Proving Temple's hypothesis for ¹A′, ³A′ and ³A″ in BeH₂⁴⁺ (triangle with sides R and 3R/2 at 60°, R = 1.25 bohr)

Two electrons move in the continuum around fixed nuclei: Be is a distance R from H(1) and H(2) is 3R/2 from it, at an angle of 60°, where R = 1.25. In atomic units Ĥ = h₁ + h₂ + 1/r₁₂, with h = −∇²/2 − 4/r_Be − 1/r_H(1) − 1/r_H(2). Energies omit the nuclear repulsion, 4/1.25 + 4/1.654 + 1/1.875 ≈ 6.152. The point group is Cs, with Be at (0.38, 0, 0), H(1) at (−0.49, −0.90, 0) and H(2) at (−1.01, 0.90, 0). In each of the sectors ¹A′ (totally symmetric), ³A′ and ³A″ (transforming like z), the levels are E₀ ≤ E₁ ≤ …, with each multiplet counted once. How much repulsion must a bound on E₁ keep for Temple's inequality to bound E₀?

Bounds are rounded outwards (lower ones and ρ down, upper ones up). Gaps and widths come from the printed numbers, and the gaps are rounded up.

For a normalized ψ of K symmetrized correlated Gaussians, λ = ⟨Ĥ⟩ is an upper bound and r = (Ĥ − λ)ψ is the residual. If λ < ρ ≤ E₁, then (Ĥ − E₀)(Ĥ − ρ) ≥ 0, which gives Temple's E₀ ≥ λ − ‖r‖²/(ρ − λ). Even with half its kinetic energy, h is certified to stay above −18.5. So with T the electrons' kinetic energy and any s > 0, Ĥ + c ≥ (T + s)/2 for c = 37 + s/2. Dividing the product by Ĥ + c discounts the residual's short wavelengths, and gives the weighted bound E₀ ≥ λ − μ(ρ + c)/(ρ − λ) for a certified μ ≥ 2⟨r|(T + s)⁻¹|r⟩. Both norms are rounded up far enough to cover the rounding of λ.

The states of h below −0.85 are counted by the eigenvalues above 1 of its Birman–Schwinger kernel. Expanding that in 1950 Sturmians, with a bound on the rest, shows that eigenvalue number 31 is at most 0.953, so there are only 30: 20×a′ + 10×a″. Gaussian orbitals |i⟩ approximate those, and 11×a′ + 4×a″ more, marked °, allow for correlation. Bounds on their residuals prove h ≥ Σ eᵢ|i⟩⟨i| − 0.85(1 − P), where P projects on all 45. These are the main ones used below, with their radius about the centre of charge, their mean inverse distance from each kind of centre (which shows where they sit) and their e:

orbital | √⟨r²⟩ | ⟨1/r_Be⟩ | ⟨1/r_H(1)⟩ | ⟨1/r_H(2)⟩ | e
1a′ | 0.565 | 4.00 | 0.81 | 0.61 | −9.421
2a′ | 1.15 | 1.07 | 1.32 | 0.78 | −3.896
3a′ | 1.26 | 0.99 | 0.81 | 0.91 | −3.495
1a″ | 1.26 | 1.07 | 0.70 | 0.57 | −3.216
4a′ | 1.6 | 1.07 | 0.55 | 0.46 | −2.964
5a′ | 1.8 | 0.73 | 0.65 | 0.99 | −2.241
6a′ | 2.0 | 0.67 | 0.71 | 0.57 | −2.008
2a″ | 2.1 | 0.60 | 0.54 | 0.56 | −1.871
3a″ | 2.1 | 0.57 | 0.57 | 0.48 | −1.815
8a′ | 2.4 | 0.54 | 0.54 | 0.44 | −1.778
9a′ | 2.7 | 0.52 | 0.47 | 0.43 | −1.682
4a″ | 2.8 | 0.53 | 0.41 | 0.36 | −1.601
8a″ | 3.9 | 0.34 | 0.32 | 0.33 | −1.068
11a″° | 2.9 | 0.78 | 0.50 | 0.42 | −0.381
30a′° | 0.96 | 2.72 | 1.01 | 0.68 | 3.323

Without repulsion a configuration has its bare energy, the sum of its e. A state with an electron outside P is only known to lie above −9.421 − 0.85 = −10.271, a ceiling on every bound from these orbitals. Bazley's projection restores part of the repulsion: by Cauchy–Schwarz, 1/r₁₂ is at least the operator that is (Q r₁₂ Q)⁻¹ on a set Q of configurations and 0 elsewhere, so that replacement lowers every level. A bound is set either by an eigenvalue of the matrix inside Q or by something left outside. Q starts from the lowest two configurations. Each later step adds the lowest one outside if that holds the bound down, and otherwise the one that gains most at that step. The first few give a certificate: with their bare energies D on a diagonal and a rounded matrix M ≥ Q r₁₂ Q, completing squares in D + M⁻¹ − x leaves as many negative ones as there are eigenvalues below x. That is done with the exact M⁻¹ and shown rounded, without terms under 0.0005, and rounding M and x can leave it a little below the table's row for the same configurations. The conclusions use each table's last row, and not these short certificates. Each table also shows how far below λ the two bounds on E₀ fall with that ρ, rounded up.

¹A′ has 31·32/2 (a′⊗a′) + 14·15/2 (a″⊗a″) = 601 configurations. With K = 128 (16 s), λ = −16.4828579, ‖r‖² = 1.27, s = 10, c = 42 and μ = 4.90×10⁻⁶.

added to Q | its bare energy | ρ set by | ρ | ρ − λ | Temple gap | weighted gap
nothing |  | 1a′ 2a′ | −13.317 | 3.1658579 | 0.402 | 0.0000444
(1a′)² | −9.421 − 9.421 = −18.842 | 1a′ 2a′ | −13.317 | 3.1658579 | 0.402 | 0.0000444
1a′ 2a′ | −9.421 − 3.896 = −13.317 | 1a′ 3a′ | −12.916 | 3.5668579 | 0.357 | 0.0000400
1a′ 3a′ | −9.421 − 3.495 = −12.916 | Q's matrix | −12.508 | 3.9748579 | 0.320 | 0.0000364
1a′ 6a′ | −9.421 − 2.008 = −11.429 | Q's matrix | −12.487 | 3.9958579 | 0.318 | 0.0000362
1a′ 8a′ | −9.421 − 1.778 = −11.199 | Q's matrix | −12.479 | 4.0038579 | 0.318 | 0.0000362
1a′ 30a′° | −9.421 + 3.323 = −6.098 | Q's matrix | −12.471 | 4.0118579 | 0.317 | 0.0000361
all 601 |  | Q's matrix | −12.373 | 4.1098579 | 0.310 | 0.0000354

Dropping the repulsion already gives ρ > λ. For the first three, with x = −12.509:

rows of M | rows of M⁻¹, to four decimals | diagonal of D + M⁻¹ − x
0.549  −0.114  0.017 | 1.8566  0.1662  −0.0181 | −4.4764
−0.114  1.268  −0.052 | 0.1662  0.8049  0.0309 | −0.0031
0.017  −0.052  1.263 | −0.0181  0.0309  0.7933 | 0.3863

The quadratic form is about −4.476(v₁ − 0.037v₂ + 0.004v₃)² + 0.386(v₃ + 0.078v₂)² + 0.0007v₂². Outside Q nothing is below 1a′ 4a′ at −12.385, so E₁ ≥ −12.509, against the table's −12.508.

³A′ has 31·30/2 (a′⊗a′) + 14·13/2 (a″⊗a″) = 556 configurations. With K = 256 (54 s), λ = −12.46621, ‖r‖² = 1.12, s = 10, c = 42 and μ = 1.65×10⁻⁵.

added to Q | its bare energy | ρ set by | ρ | ρ − λ | Temple gap | weighted gap
nothing |  | 1a′ 3a′ | −12.916 | −0.44979 | no bound | no bound
1a′ 2a′ | −9.421 − 3.896 = −13.317 | Q's matrix | −12.563 | −0.09679 | no bound | no bound
1a′ 3a′ | −9.421 − 3.495 = −12.916 | 1a′ 4a′ | −12.385 | 0.08121 | 13.8 | 0.00602
1a′ 4a′ | −9.421 − 2.964 = −12.385 | Q's matrix | −12.160 | 0.30621 | 3.66 | 0.00161
1a′ 9a′ | −9.421 − 1.682 = −11.103 | Q's matrix | −12.144 | 0.32221 | 3.48 | 0.00153
1a′ 5a′ | −9.421 − 2.241 = −11.662 | Q's matrix | −12.135 | 0.33121 | 3.39 | 0.00149
3a′ 4a′ | −3.495 − 2.964 = −6.459 | Q's matrix | −12.131 | 0.33521 | 3.35 | 0.00148
all 556 |  | Q's matrix | −12.079 | 0.38721 | 2.90 | 0.00128

In this order it takes two configurations to lift ρ above λ. For the first three, with x = −12.161:

rows of M | rows of M⁻¹, to four decimals | diagonal of D + M⁻¹ − x
1.326  −0.046  −0.089 | 0.7583  0.0250  0.0483 | −0.3977
−0.046  1.327  0.034 | 0.0250  0.7549  −0.0170 | −0.0001
−0.089  0.034  1.380 | 0.0483  −0.0170  0.7282 | 0.5042

The quadratic form is about 0.504(v₃ + 0.096v₁ − 0.034v₂)² − 0.402(v₁ − 0.066v₂)² + 0.0011v₂². Outside Q nothing is below 1a′ 5a′ at −11.662, so E₁ ≥ −12.161, against the table's −12.160.

³A″ has 31·14 (a′⊗a″) = 434 configurations. With K = 256 (88 s), λ = −11.730833, ‖r‖² = 1.05, s = 10, c = 42 and μ = 1.71×10⁻⁵.

added to Q | its bare energy | ρ set by | ρ | ρ − λ | Temple gap | weighted gap
nothing |  | 1a′ 2a″ | −11.292 | 0.438833 | 2.40 | 0.001197
1a′ 1a″ | −9.421 − 3.216 = −12.637 | 1a′ 2a″ | −11.292 | 0.438833 | 2.40 | 0.001197
1a′ 2a″ | −9.421 − 1.871 = −11.292 | 1a′ 3a″ | −11.236 | 0.494833 | 2.13 | 0.001064
1a′ 3a″ | −9.421 − 1.815 = −11.236 | 1a′ 4a″ | −11.022 | 0.708833 | 1.49 | 0.000748
1a′ 4a″ | −9.421 − 1.601 = −11.022 | Q's matrix | −10.800 | 0.930833 | 1.13 | 0.000574
1a′ 8a″ | −9.421 − 1.068 = −10.489 | Q's matrix | −10.789 | 0.941833 | 1.12 | 0.000567
1a′ 11a″° | −9.421 − 0.381 = −9.802 | Q's matrix | −10.784 | 0.946833 | 1.11 | 0.000564
all 434 |  | Q's matrix | −10.760 | 0.970833 | 1.09 | 0.000551

Dropping the repulsion already gives ρ > λ. For the first three, with x = −10.8:

rows of M | rows of M⁻¹, to four decimals | diagonal of D + M⁻¹ − x
1.254  −0.200  −0.022 | 0.8100  0.0779  0.0093 | −1.0270
−0.200  2.082  −0.017 | 0.0779  0.4878  0.0049 | −0.0042
−0.022  −0.017  2.051 | 0.0093  0.0049  0.4877 | 0.0517

The quadratic form is about −1.027(v₁ − 0.076v₂ − 0.009v₃)² + 0.0518(v₃ + 0.108v₂)² + 0.0011v₂². Outside Q nothing is below 1a′ 4a″ at −11.022, so E₁ ≥ −11.022.

Below, E₀ is enclosed by λ and the smallest gap. Separate Ritz calculations bound E₁ from above. The width of E₀'s enclosure is given relative to the ionization energy (the ion's ground energy, from a separate trial function, less this level's upper bound: −9.411 + 16.482 = 7.071 for ¹A′, −9.411 + 12.466 = 3.055 for ³A′, −9.411 + 11.730 = 2.319 for ³A″).

sector | leading configurations of E₀ → E₁ (uncertified) | E₀ | width | E₁ | E₁ − E₀
¹A′ | (1a′)² (98%) → 1a′ 2a′ (94%) | [−16.4828933, −16.4828579] | 0.00050% | [−12.373, −12.328] | [4.109, 4.155]
³A′ | 1a′ 2a′ (97%) → 1a′ 3a′ (96%) | [−12.46749, −12.46621] | 0.042% | [−12.079, −12.059] | [0.387, 0.409]
³A″ | 1a′ 1a″ (96%) → 1a′ 2a″ (90%) | [−11.731384, −11.730833] | 0.024% | [−10.76, −10.735] | [0.970, 0.997]

The second Ritz value of ψ's Gaussians, −12.241 in ¹A′, −12.020 in ³A′ and −10.693 in ³A″, is above E₁ and would be a false ρ. The lowest triplet is ³A′, as the same methods give ³A″ ≥ −11.731384.